Free energy of a spin-1 Heisenberg cluster of seven sites

Quantum spins a, b, c, d, e, f, g of size 1 have H = ΣJ S·S′ = a·c + a·f + b·c + c·d + c·f + d·g + e·f + f·g. With ħ and Boltzmann's constant 1, bound F = −T ln Z at T = 2.

Bounds are rounded outwards (lower ones down, upper ones up), and the gaps between them come from the printed numbers.

There are 3⁷ = 2187 states. With X = S(S + 1) = 2, the means mₙ of Hⁿ over them are m₁ = 0, m₂ = ΣJ²XX′/3 = (8×2²)/3 = 32/3 and, with one triangle, acf, m₃ = (2/3)ΣΠ(JX) − ΣJ³XX′/6 = (2/3)(8) − 32/6 = 0. Exact integer traces give the next ones as 2720/9, −880/27, 332912/27, −377216/81.

Adding angular momenta, c·(a + b + f) ≥ −4, f·(a + e + g) ≥ −4 and d·(c + g) ≥ −3, so H ≥ −11. Parallel spins give the ceiling 8.

Z/2187 is the mean over the spectrum of φ(x) = exp(−(1/2)x), whose derivatives alternate in sign. A Gauss, Radau or Lobatto rule replaces the spectrum by a few weighted nodes with the same first K moments. It fixes none, one or both of those two ends as nodes, and the others are the roots of an orthogonal polynomial. By Hermite's remainder it overestimates Z if it has a node at −11, and otherwise underestimates it.
K = 2: Radau gives (32/395) φ(−11) + (363/395) φ(32/33) ≈ 19.82 + 0.57, so F ≥ −21.411.
   Radau gives (6/7) φ(−4/3) + (1/7) φ(8) ≈ 1.669 + 0.003, so F ≤ −16.408.
K = 3: Lobatto gives 0.036574 φ(−11) + 0.8682 φ(−12/29) + (331/3477) φ(8) ≈ 8.949 + 1.068 + 0.002, so F ≥ −19.990.
   Gauss, from the roots of 3x² − 32, gives 0.5000 φ(−4√6/3) + 0.5000 φ(4√6/3) ≈ 2.560 + 0.098, so F ≤ −17.335.
K = 4: Radau, from the roots of 993x² − 1749x − 8896, gives (53/4078) φ(−11) + 0.60989 φ(−2.2393) + 0.3771 φ(4.001) ≈ 3.1802 + 1.8686 + 0.0510, so F ≥ −18.639.
   Radau, from the roots of 60x² + 159x − 428, gives 0.32594 φ(−4.3064) + 0.6288 φ(1.656) + (53/1171) φ(8) ≈ 2.807 + 0.275 + 0.001, so F ≤ −17.632.
K = 5: Lobatto, from the roots of 2346x² + 2299x − 18356, gives 0.006315 φ(−11) + 0.433009 φ(−3.32978) + 0.5264 φ(2.350) + 0.03430 φ(8) ≈ 1.545 + 2.288 + 0.163 + 0.001, so F ≥ −18.152.
   Gauss, from the roots of 954x³ + 165x² − 27030x − 1760, gives 0.1825 φ(−5.378) + 0.6236 φ(−0.06510) + 0.1939 φ(5.270) ≈ 2.686 + 0.644 + 0.014, so F ≤ −17.794.
K = 6: Radau, from the roots of x³ − 2.0288x² − 24.455x + 17.880, gives 0.002916 φ(−11) + 0.27152 φ(−4.4197) + 0.5825 φ(0.7043) + 0.1431 φ(5.744) ≈ 0.7135 + 2.4747 + 0.4096 + 0.0081, so F ≥ −17.946.
   Radau, from the roots of x³ + 3.7871x² − 18.756x − 27.626, gives 0.111305 φ(−6.1154) + 0.537526 φ(−1.2592) + 0.329026 φ(3.5875) + 0.0221431 φ(8) ≈ 2.368 + 1.009 + 0.055 + 0.0004, so F ≤ −17.847.

Twenty traces took 5 s. Gaps are relative to −T ln 2187 − F, which is 2.49 at the last row's midpoint, and K = 11 is skipped.
K | F ≥ | F ≤ | gap
6 | −17.946 | −17.847 | 4.0%
7 | −17.892 | −17.865 | 1.1%
8 | −17.8765 | −17.8705 | 0.24%
9 | −17.8731 | −17.8718 | 0.052%
10 | −17.87233 | −17.87209 | 0.0096%
12 | −17.8721577 | −17.8721511 | 0.00027%
13 | −17.87215334 | −17.87215246 | 3.5×10⁻⁵%
For the lower bound at K = 6, the bond-by-bond floor −16 gives −18.122, and the floor −8.76 from a certified diagonalization gives −17.903.

The susceptibility has χT = tr M²e^(−H/T)/Z, with M = ΣSᶻ. The same rules bound that trace, on the spectrum weighted by M², and it is divided by the opposite bound on Z. The mean of M² over all states is ΣX/3 = 14/3, that of M²H is (2/9)ΣJXX′ = 64/9, and higher powers of H give 64, 6208/27, 57056/27, 2420528/243. With K = 12:
T | F ≥ | F ≤ | χT ≥ | χT ≤
8 | −62.186 | −62.185 | 3.886 | 3.887
4 | −32.071 | −32.070 | 3.301 | 3.302
2 | −17.873 | −17.872 | 2.548 | 2.549
1 | −11.954 | −11.948 | 1.84 | 1.87
1/2 | −10.19 | −9.85 | 0.70 | 3.60